Order of two Bloch levels at M in a hexagonal lattice with space group P6₃/mcm

A particle in the infinite continuum has H = −∇² + V, with

V = 0.8 C₁ + 0.8 C₂ − 1.5 C₃
C₁ = cos(2x − y) + cos(x − 2y) + cos(x + y)
C₂ = cos 2x + cos 2y + cos(2x − 2y)
C₃ = [sin(2x − y) − sin(x − 2y) − sin(x + y)] sin z

The coordinates are the phases bᵢ·r of the cell's reciprocal basis, so ∇² = ∂x² + ∂x∂y + ∂y² + 1.5∂z², with energies in units of ħ²b₁²/2m. Reciprocal vectors G = (h, j, l) have integer entries, and |G|² = h² + hj + j² + 1.5l².

At Bloch vector k = (1/2, 0, 0), sector A is even under (x, y, z) → (x, y, −z + π) and (x, x − y, z + π), and odd under (−x, −x + y, z). Sector B is even under (−x, −x + y, z), (x, y, −z + π) and (−x, −y, z + π). Bound their lowest levels, E_A and E_B, and Δ = E_B − E_A.

Bounds are rounded outwards (lower ones down, upper ones up), and each term in a sum's upper bound is rounded up. Percentages, and bounds on Δ for this V, come from the printed numbers.

Term by term V ≥ −(0.8×3 + 0.8×3 + 1.5×3) = −9.3, and subdividing the cell proves V ≥ v = −5.38.

Sector A has symmetrized waves of kinetic energy 0.25, 1.75, 2.25, …, of which ten are needed.

function | kinetic energy t | mean square
f₁ = sin(x/2) | 0.25 | 1/2
f₂ = sin(3x/2 − y) + sin(x/2 + y) | 1.75 | 1
f₃ = sin(3x/2) | 2.25 | 1/2
f₄ = cos(3x/2 − y) sin z − cos(x/2 + y) sin z | 3.25 | 1/2
f₅ = sin(3x/2 − 2y) − sin(x/2 − 2y) | 3.25 | 1
f₆ = sin(5x/2 − y) + sin(3x/2 + y) | 4.75 | 1
f₇ = cos(3x/2 − 2y) sin z − cos(x/2 − 2y) sin z | 4.75 | 1/2
f₈ = sin(5x/2 − 2y) + sin(x/2 + 2y) | 5.25 | 1
f₉ = sin(5x/2) | 6.25 | 1/2
f₁₀ = cos(5x/2 − y) sin z − cos(3x/2 + y) sin z | 6.25 | 1/2

C₁f₁ = −(1/2) f₂ + (1/2) f₅ + (1/2) f₆
C₂f₁ = −(1/2) f₃ − (1/2) f₅ + (1/2) f₈ + (1/2) f₉
C₃f₁ = (1/2) f₄ + (1/2) f₇ − (1/2) f₁₀
Vf₁ = −0.4 f₂ − 0.4 f₃ − 0.75 f₄ + 0.4 f₆ − 0.75 f₇ + 0.4 f₈ + 0.4 f₉ + 0.75 f₁₀

So f₁ has energy θ = 0.25, and squared couplings (after normalization) w₂ = 0.4²×2 = 0.32, w₃ = 0.4² = 0.16, w₄ = 0.75² = 0.5625, w₆ = 0.4²×2 = 0.32, w₇ = 0.75² = 0.5625, w₈ = 0.4²×2 = 0.32, w₉ = 0.4² = 0.16 and w₁₀ = 0.75² = 0.5625. W = V − v is nonnegative with mean 5.38 in f₁, so Cauchy–Schwarz gives W ≥ |Wf₁⟩⟨Wf₁|/⟨f₁, Wf₁⟩ (Aronszajn). This rank-one term lifts the lowest level of −∇² + v from −5.13 to at least E, for any E between that and the next level, −3.63, at which Σ w/(t + v − E) ≤ 5.38²/(E + 5.13) − 5.38. At E = −3.66 the left side is 0.32/0.03 + 0.16/0.53 + 0.5625/1.53 + 0.8825/3.03 + 0.32/3.53 + 0.7225/4.53 ≤ 10.667 + 0.302 + 0.368 + 0.292 + 0.091 + 0.160 = 11.880 and the right is at least 14.31, so E_A ≥ −3.66. V averages 0 in f₂, so f₁ + u f₂ has energy (0.25 − 1.6 u + 3.5 u²)/(1 + 2 u²), and u = 0.24 gives E_A ≤ 0.07.

Sector B starts at t = 0.25, 0.75, 1.75, …, of which ten are needed.

function | t | mean square
g₁ = cos(x/2) | 0.25 | 1/2
g₂ = cos(3x/2 − y) + cos(x/2 + y) | 1.75 | 1
g₃ = cos(3x/2) | 2.25 | 1/2
g₄ = sin(3x/2 − y) sin z − sin(x/2 + y) sin z | 3.25 | 1/2
g₅ = cos(3x/2 − 2y) + cos(x/2 − 2y) | 3.25 | 1
g₆ = cos(5x/2 − y) + cos(3x/2 + y) | 4.75 | 1
g₇ = sin(3x/2 − 2y) sin z + sin(x/2 − 2y) sin z | 4.75 | 1/2
g₈ = cos(5x/2 − 2y) + cos(x/2 + 2y) | 5.25 | 1
g₉ = cos(5x/2) | 6.25 | 1/2
g₁₀ = sin(5x/2 − y) sin z − sin(3x/2 + y) sin z | 6.25 | 1/2

C₁g₁ = (1/2) g₂ + (1/2) g₅ + (1/2) g₆
C₂g₁ = (1/2) g₃ + (1/2) g₅ + (1/2) g₈ + (1/2) g₉
C₃g₁ = (1/2) g₄ − (1/2) g₇ + (1/2) g₁₀
Vg₁ = 0.4 g₂ + 0.4 g₃ − 0.75 g₄ + 0.8 g₅ + 0.4 g₆ + 0.75 g₇ + 0.4 g₈ + 0.4 g₉ − 0.75 g₁₀

Here θ = 0.25, and w₂ = 0.4²×2 = 0.32, w₃ = 0.4² = 0.16, w₄ = 0.75² = 0.5625, w₅ = 0.8²×2 = 1.28, w₆ = 0.4²×2 = 0.32, w₇ = 0.75² = 0.5625, w₈ = 0.4²×2 = 0.32, w₉ = 0.4² = 0.16 and w₁₀ = 0.75² = 0.5625. Now W has mean 5.38, and E = −4.64 lies between −5.13 and −4.63. The sum is 0.32/1.01 + 0.16/1.51 + 1.8425/2.51 + 0.8825/4.01 + 0.32/4.51 + 0.7225/5.51 ≤ 0.317 + 0.106 + 0.735 + 0.221 + 0.071 + 0.132 = 1.582, against 5.38²/0.49 − 5.38 ≥ 53.69, so E_B ≥ −4.64. V averages 0 in g₅, so g₁ + u g₅ has energy (0.25 + 3.2 u + 6.5 u²)/(1 + 2 u²), and u = −0.24 gives E_B ≤ −0.12.

So far −4.71 ≤ Δ ≤ 3.54, which leaves the order open. Now let P project on a sector's n functions of least kinetic energy, listed above or not. Ritz's upper bound ignores the rest. Schur's lower bound keeps the couplings to them, but lowers V to −5.38 among them. Aronszajn's lowers W = V + 5.38 ≥ 0 to WP(PWP)⁻¹PW, and also bounds the second level, which Temple's inequality needs.

sector | n | Ritz (upper) | Schur | Aronszajn | Temple | (upper − best lower)/splitting | time
A | 1 | 0.25 | −3.75 | −3.66 | no bound | 4015% | 3 ms
A | 3 | 0.00 | −2.64 | −2.36 | no bound | 2423% | 2 ms
A | 7 | −0.55 | −1.44 | −1.27 | −5.44 | 739% | 4 ms
A | 18 | −0.789 | −0.888 | −0.874 | −1.126 | 87% | 4 ms
A | 41 | −0.8447 | −0.8498 | −0.8495 | −0.8789 | 4.9% | 7 ms
A | 91 | −0.848485 | −0.848550 | −0.848548 | −0.849339 | 0.065% | 15 ms
A | 203 | −0.84854055 | −0.84854062 | −0.84854062 | −0.84854187 | 7.2×10⁻⁵% | 67 ms
B | 1 | 0.25 | −4.64 | −4.64 | no bound | 5021% | 3 ms
B | 3 | 0.11 | −3.46 | −3.21 | no bound | 3409% | 3 ms
B | 7 | −0.47 | −1.81 | −1.59 | no bound | 1150% | 3 ms
B | 16 | −0.86 | −1.04 | −1.00 | −3.64 | 144% | 4 ms
B | 36 | −0.935 | −0.950 | −0.949 | −1.268 | 14% | 6 ms
B | 81 | −0.94567 | −0.94598 | −0.94597 | −0.95967 | 0.31% | 14 ms
B | 179 | −0.94593009 | −0.94593067 | −0.94593066 | −0.94597922 | 0.00059% | 47 ms

Hence −0.09739011 ≤ Δ ≤ −0.09738947, and B is lower. Among all the levels at this k (uncertified), E_A is band 2 and E_B is band 1.

First-order perturbation theory gives Δ = 0, missing the splitting. Second order gives 0.25 − 0.32/1.5 − 0.16/2 − 0.5625/3 − 0.8825/4.5 − 0.32/5 − 0.7225/6 ≈ −0.611 for A, which is provably too high, by about 244% of |Δ|. For B it gives 0.25 − 0.32/1.5 − 0.16/2 − 1.8425/3 − 0.8825/4.5 − 0.32/5 − 0.7225/6 ≈ −1.038, which is provably too low, by about 95% of |Δ|.

By Hellmann–Feynman, ⟨C⟩ is a level's slope in that term's amplitude. Every term has mean 0 in f₁ and g₁. The means in the converged states are uncertified, and the last column is proved.

term | mean in state A | in state B | Δ without the term
C₁ | −0.76 | −0.77 | [−0.0445, −0.0444]
C₂ | −0.41 | −0.49 | [−0.000001, 0.000001]
C₃ | 0.83 | 0.79 | [−0.138, −0.137]